The saturation field of the spin-1 XXZ branched chain with biquadratic exchange

Each cell n ∈ ℤ has spins aₙ, bₙ and cₙ of length 1 (ħ = 1), and

H = H₀ − h Sᶻ_total, with H₀ = Σₙ [aˣₙcˣₙ + aʸₙcʸₙ + cˣₙaˣₙ₊₁ + cʸₙaʸₙ₊₁ + 2 (aᶻₙcᶻₙ + cᶻₙaᶻₙ₊₁) − 0.5 [aˣₙbˣₙ + aʸₙbʸₙ + (aₙ·cₙ)² + (cₙ·aₙ₊₁)²] − aᶻₙbᶻₙ].

Bracket h_sat, the least h at which the polarized state is a ground state.

Bounds and percentage ranges are rounded outwards (lower ends down, upper ends up), but values after ≈ are rounded to the nearest. Excesses come from the printed numbers.

The polarized state has ⟨H₀⟩ = 2 × 2 × 1 − 1 − 2 × 0.5 × 1 = 2 per cell. A magnon (one spin lowered by a step) of momentum k costs an eigenvalue of h + T, where the Hermitian matrix T has

T_aa = −3, T_bb = 1, T_cc = −4, T_ab = −0.5, T_ac = 1 + e^(−ik), T_bc = 0.

With u = cos k, det(h + T) = h³ − 6h² − 2uh + 2.75h − 2u + 11. This is (h − 1.5)(h² − 4.5h − 6) at k = 0 and (h − 4)(h² − 2h − 3.25) at k = π. Over all k, the largest root in h occurs at k = 0. Below it a magnon lowers the energy, so h_sat ≥ h₁ = (9 + √177)/4 ≈ 5.57603.

N magnons that change H₀ by E prove h_sat ≥ −E/N. A site named twice is lowered twice. On Bloch sums of the magnon pairs a₁a₁, a₁c₁, c₁c₁ and c₁a₂ with momentum 0, H₀ changes by [[−7, 1.5, −1, 1.5], [1.5, −5.5, 1.5, 0], [−1, 1.5, −9, 1.5], [1.5, 0, 1.5, −5.5]], with lowest level at most −10.9168, so h_sat ≥ 5.4584, not yet above h₁. Each row below limits the span from the first magnon to the last, in sites ordered a₁, b₁, c₁, a₂, …, which cramps the larger N.

N | greatest span | states | momentum | mean span | h_sat ≥ | above h₁?
2 | 48 | 147 | 0 | 1.7 | 5.6691 | yes
3 | 24 | 972 | 0 | 11.6 | 5.6304 | yes
4 | 12 | 1290 | 0 | 8.0 | 5.5780 | yes
5 | 8 | 1134 | 0 | 6.5 | 5.0805 | no
6 | 6 | 648 | 0 | 6.0 | 4.7130 | no

The two magnons favour c₁c₁ (35%), a₁a₁ (14%) and a₁c₁ (11%), with the rest spread over other configurations.

From above, H is the sum of the translates of

K = aˣ₂cˣ₂ + aʸ₂cʸ₂ + cˣ₁aˣ₂ + cʸ₁aʸ₂ + 2 (aᶻ₂cᶻ₂ + cᶻ₁aᶻ₂) − (1/2) [aˣ₂bˣ₂ + aʸ₂bʸ₂ + (a₂·c₂)² + (c₁·a₂)²] − aᶻ₂bᶻ₂ − h[aᶻ₂ + bᶻ₂ + (1/2) (cᶻ₁ + cᶻ₂)],

whose polarized state lies below all its states with 1, 2, 3 and 4 magnons beyond h ≈ 5.576, 5.755, 5.088 and 4.820 respectively (no larger number needs more than the highest of these), so h_sat ≤ 5.755. Longer runs of sites, and added terms that cancel between translates, give these upper bounds:

best cluster tried of each length | equal shares | best terms added | excess over 5.6691 | time
c₁…c₂ | 5.755 | 5.755 | 1.5% | 0.05 s
c₁…a₃ | 7.894 | 5.734 | 1.1% | 0.1 s
b₁…a₃ | 7.901 | 5.734 | 1.1% | 1 s

So 5.6691 ≤ h_sat ≤ 5.734, which exceeds h₁ by 1.6 to 2.9%. The lower bound comes from the row with N = 2 and greatest span 48, and the upper from the row c₁…a₃, by separate certificates that are not printed.

With coupling g on (aₙ·cₙ)² + (cₙ·aₙ₊₁)², and 2, 3 and 4 magnons kept within spans of only 32, 16 and 10 sites, which can understate or hide their binding:

g | h₁ | reached at | from 2 to 4 magnons | best upper bound on b₁…a₃
−0.25 | (9 + √177)/4 ≈ 5.5760 | k = 0 | not needed | 5.5761
−0.75 | (9 + √177)/4 ≈ 5.5760 | k = 0 | 6.1838 (N = 2) | 6.2641
−1 | (9 + √177)/4 ≈ 5.5760 | k = 0 | 6.7606 (N = 2) | 6.8303
−1.5 | (9 + √177)/4 ≈ 5.5760 | k = 0 | 7.9616 (N = 2) | 8.0126
−2 | (9 + √177)/4 ≈ 5.5760 | k = 0 | 9.1860 (N = 2) | 9.2254